Certifying the spin gap of the anion of 1,2,4-triazine in the Pariser–Parr–Pople model

The neutral parent is C₃H₃N₃, with the SMILES c1cnncn1. Its six heavy atoms, numbered in that order, have one π orbital each, and the six bonds are 1–2–3–4–5–6 and 1–6. The Hamiltonian is H = −t Σ hᵢⱼ + Σ εᵢnᵢ + U Σ nᵢ↑nᵢ↓ + Σ Vᵢⱼ(nᵢ − 1)(nⱼ − 1), where hᵢⱼ = Σσ (c†ᵢσ cⱼσ + h.c.) hops along a bond. Here t = 2.4 eV and U = 11.13 eV. The site energy εᵢ is −2 eV on nitrogens 3, 4 and 6, and 0 elsewhere. The geometry is idealized as flat, with bonds of 1.4 Å and regular rings. The last sum has each pair of atoms once. At r Å apart, Vᵢⱼ is the Mataga–Nishimoto form U/(1 + Ur/14.4) rounded to 0.01 eV, which at the shortest distances gives 5.35 eV at 1.40 Å, 3.87 eV at 2.425 Å and 3.52 eV at 2.80 Å.

For seven π electrons in this finite lattice model, E(S) is the lowest energy with total spin S. Which spin lies lowest, and by how much?

Bounds are rounded outwards (lower ones down, upper ones up). Gaps and percentages come from the rounded numbers.

The Hückel levels are −5.991, −4.011, −2.894, 0.894, 2.011 and 3.991 eV, so seven free electrons leave an open shell, with one in the orbital at 0.894 eV. Atom by atom, the frontier orbital is (0.47, 0.27, −0.57, 0.42, 0.06, −0.44) at 0.894 eV.

S | multiplets | free electrons | E(S) ≤ (numerical eigenvector)
1/2 | 210 | −24.90 | −8.923
3/2 | 84 | −19.99 | −5.558
5/2 | 6 | −11.99 | −0.860

The trial states suggest Δ = E(3/2) − E(1/2) ≈ 3.365 eV, but a positive lower bound on Δ needs a lower bound on E(3/2) above −8.923 eV. We minimize ⟨H⟩ over moments for which ⟨A†B⟩ is a positive semidefinite matrix, and verify the dual solution in interval arithmetic. The sector enters as ⟨A†Z⟩ = 0 for Z = Σnᵢ − 7 and the total Sᶻ − S and S⁺, which annihilate a multiplet's top state. Operators that lead to an impossible sector are set to annihilate the state. Rung 0 draws A and B from 1, cᵢσ, nᵢ, nᵢ↑nᵢ↓, cᵢ↑cᵢ↓ and the spins Sᵢ, and each later rung adds a family, all together with adjoints, spin-rotated images and i ↔ j.

rung | added | moments | seconds | E(1/2) ≥ | E(3/2) ≥ | Δ ≥ | Δ ≤
0 | – | 213 and 213 | 0.2 | −13.980 | −9.190 | −0.267 | 8.422
1 | nᵢ↓cᵢ↑ on the 6 atoms | 303 and 303 | 0.3 | −11.038 | −7.514 | 1.409 | 5.480
2 | c†c and cc on all 15 pairs (the D, Q and G conditions) | 1173 and 1173 | 12 | −9.110 | −5.573 | 3.350 | 3.552
3 | Sᶻᵢcⱼ↑ + S⁻ᵢcⱼ↓ on the 6 bonds | 1377 and 1377 | 15 | −9.104 | −5.573 | 3.350 | 3.546
4 | nᵢcⱼ↑ on the 6 bonds | 1761 and 1761 | 20 | −9.082 | −5.573 | 3.350 | 3.524
5 | c†ⱼ↓cᵢ↑cᵢ↓ on the 6 bonds | 2277 and 2277 | 27 | −9.048 | −5.572 | 3.351 | 3.490
6 | Sᶻᵢcₖ↑ + S⁻ᵢcₖ↓ on the 6 pairs i, k two bonds apart | 2925 and 2925 | 44 | −9.028 | −5.569 | 3.354 | 3.470

Rung 1 is the first to prove Δ > 0, and the last bracket is 3.4% as wide as the expected gap. For the other spins, a certified diagonalization gives E(5/2) ≥ −0.861 eV. So the ground state is a doublet, and these bounds put every other spin at least 3.354 eV higher. Here the sectors are small enough for verified Cholesky factorizations of H − E. With the numerical eigenvectors they give −8.9232 ≤ E(1/2) ≤ −8.9231 eV and −5.5587 ≤ E(3/2) ≤ −5.5586 eV, so 3.3644 ≤ Δ ≤ 3.3646 eV. The differences of each rung's two lower bounds, 3.524, 3.537, 3.531, 3.509, 3.476 and 3.459 eV from rung 1 on, are only estimates. At rung 4, a rotation-invariant mixture with only ⟨S²⟩ ≥ 15/4 has 780 moments and gives E(3/2) ≥ −6.388 eV, a loss of 0.815 eV. Keeping Sᶻ = 3/2 but dropping the condition on S⁺ gives −5.573 eV, with no loss at these digits.

Some uncertified moments at rung 6, beside the trial states', are:

moment | S = 1/2, optimum | S = 1/2, trial | S = 3/2, optimum | S = 3/2, trial
⟨Sᶻ₁⟩ | 0.108 | 0.113 | 0.263 | 0.264
⟨Sᶻ₂⟩ | −0.015 | −0.027 | 0.364 | 0.367
⟨Sᶻ₃⟩ | 0.199 | 0.211 | 0.211 | 0.209
⟨Sᶻ₄⟩ | 0.094 | 0.097 | 0.248 | 0.249
⟨Sᶻ₅⟩ | −0.020 | −0.032 | 0.312 | 0.312
⟨Sᶻ₆⟩ | 0.135 | 0.138 | 0.102 | 0.099
⟨h₁₂⟩ | 1.355 | 1.394 | 0.487 | 0.480
⟨h₁₆⟩ | 0.833 | 0.805 | 1.082 | 1.087
⟨h₂₃⟩ | 1.032 | 1.036 | 0.628 | 0.627
⟨h₃₄⟩ | 0.808 | 0.783 | 0.997 | 1.003
⟨h₄₅⟩ | 1.294 | 1.324 | 0.539 | 0.539
⟨h₅₆⟩ | 1.145 | 1.171 | 0.874 | 0.879
electrons per orbital at −4.011 | 1.955 | 1.966 | 1.934 | 1.940
electrons per orbital at −2.894 | 1.888 | 1.896 | 1.051 | 1.045
electrons per orbital at 0.894 | 0.973 | 1.010 | 1.011 | 1.011
electrons per orbital at 2.011 | 0.154 | 0.104 | 0.927 | 0.928
electrons per orbital at 3.991 | 0.084 | 0.077 | 0.146 | 0.143